Randomly cut springs in a harmonic edge-centred diamond lattice: the zero-point energy

Atoms of mass 1 on the infinite edge-centred diamond lattice (a B site divides each bond of a diamond lattice of A sites) have one displacement x each. An A site (1/3 of all) has 4 neighbours, and a B site has 2 neighbours. A bond costs ½K(x_i − x_j)², with K = 1. Independently, with probability 1/4, each bond is removed.
Bound the quantum ground-state energy per atom, e, with ħ = 1.

Bounds and ranges, including those in percent, are rounded outwards (lower ends down, upper ends up). Gaps and other percentages come from the printed bounds.

Let ξ = 1 or 0 be the factor on a bond's stiffness, so that ξ_k = ⟨ξᵏ⟩ = 3/4 for every k ≥ 1. With D the force-constant matrix in mass-weighted coordinates, e = ½ tr √D per atom. This is 0.757788 to 0.757887 if every ξ = 1, and 0 if every ξ = 0. It is jointly concave in the ξ's and, as a trace norm, jointly convex in their square roots. By Jensen's inequality, the uniform crystal with ξ = 3/4 gives e ≤ 0.6564, and that with ξ = 9/16 = ⟨√ξ⟩² gives e ≥ 0.5683. The latter is also the energy of two pure domains, up to rounding.

At most μ₀ = 1 mode per atom can have ω > 0. The moments μ_k = tr Dᵏ per atom are sums over closed walks on the springs. Staying on one has the weight K(1/m_i + 1/m_j), and stepping to another at the same atom ±K/m. Using one bond j times brings a factor ξ_j:
μ₁ = (8/3)ξ₁ = 2
μ₂ = (16/3)ξ₂ + (16/3)ξ₁² = 7
μ₃ = (32/3)ξ₃ + 32ξ₁ξ₂ + 8ξ₁³ = 235/8
μ₄ = (64/3)ξ₄ + (256/3)ξ₁ξ₃ + 48ξ₂² + 96ξ₁²ξ₂ + 8ξ₁⁴ = 4289/32
μ₅ = (128/3)ξ₅ + (640/3)ξ₁ξ₄ + (800/3)ξ₂ξ₃ + 320ξ₁²ξ₃ + 360ξ₁ξ₂² + 160ξ₁³ξ₂ = 1279/2

Now 2e sums ω over the modes, and μ_k sums ω²ᵏ. By Hölder's inequality, e ≤ ½√(μ₀μ₁) ≤ 0.7072 and e ≥ ½√(μ₁³/μ₂) ≥ 0.5345. Polynomials that are nonnegative for ω ≥ 0 and have no odd power beyond ω, summed over the modes, do better:
(ω − 1)²(ω − 2)²(ω² + 6ω + 11) = ω⁶ − 12ω⁴ + 75ω² − 108ω + 44 ≥ 0, so 216e ≤ 44μ₀ + 75μ₁ − 12μ₂ + μ₃, or e ≤ 0.6453.
ω(ω − 1.5)²(ω − 2)²(244ω³ + 1708ω² + 4309ω + 4116) = 244ω⁸ − 3194ω⁶ + 16155.25ω⁴ − 47655ω² + 37044ω ≥ 0, so 74088e ≥ 47655μ₁ − 16155.25μ₂ + 3194μ₃ − 244μ₄, or e ≥ 0.5850.

Such polynomials with n double roots need the moments up to μ_2n, and the best roots are Gauss nodes. The moments are exact, from an expansion in the fluctuations of ξ with the listed number of terms.
n | μ_2n/μ_(2n−1) | terms | e ≥ | e ≤ | gap/upper bound | seconds from n − 1 to n
2 | 4.56 | 115 | 0.591 | 0.644 | 8.2% | 0.003
3 | 4.90 | 547 | 0.6034 | 0.6312 | 4.4% | 0.005
4 | 5.07 | 2516 | 0.6092 | 0.6256 | 2.6% | 0.01
5 | 5.18 | 11288 | 0.6119 | 0.6233 | 1.8% | 0.04
6 | 5.26 | 49982 | 0.6135 | 0.6219 | 1.4% | 0.2
8 | 5.35 | 963010 | 0.6151 | 0.6203 | 0.84% | 5
In all, 0.6151 ≤ e ≤ 0.6203.

The random mixture lies 8.2% to 9.2% above two pure domains. At other probabilities, with n = 7:
probability | μ₁ | μ₂ | e ≥ | e ≤ | excess over domains
0.1 | 2.4 | 9.12 | 0.70475 | 0.70688 | 3.3% to 3.7%
0.5 | 4/3 | 4 | 0.43499 | 0.43614 | 14.7% to 15.2%
0.75 | 2/3 | 5/3 | 0.227318 | 0.227372 | 19.97% to 20.02%
0.9 | 4/15 | 44/75 | 0.092978 | 0.092980 | 22.68% to 22.70%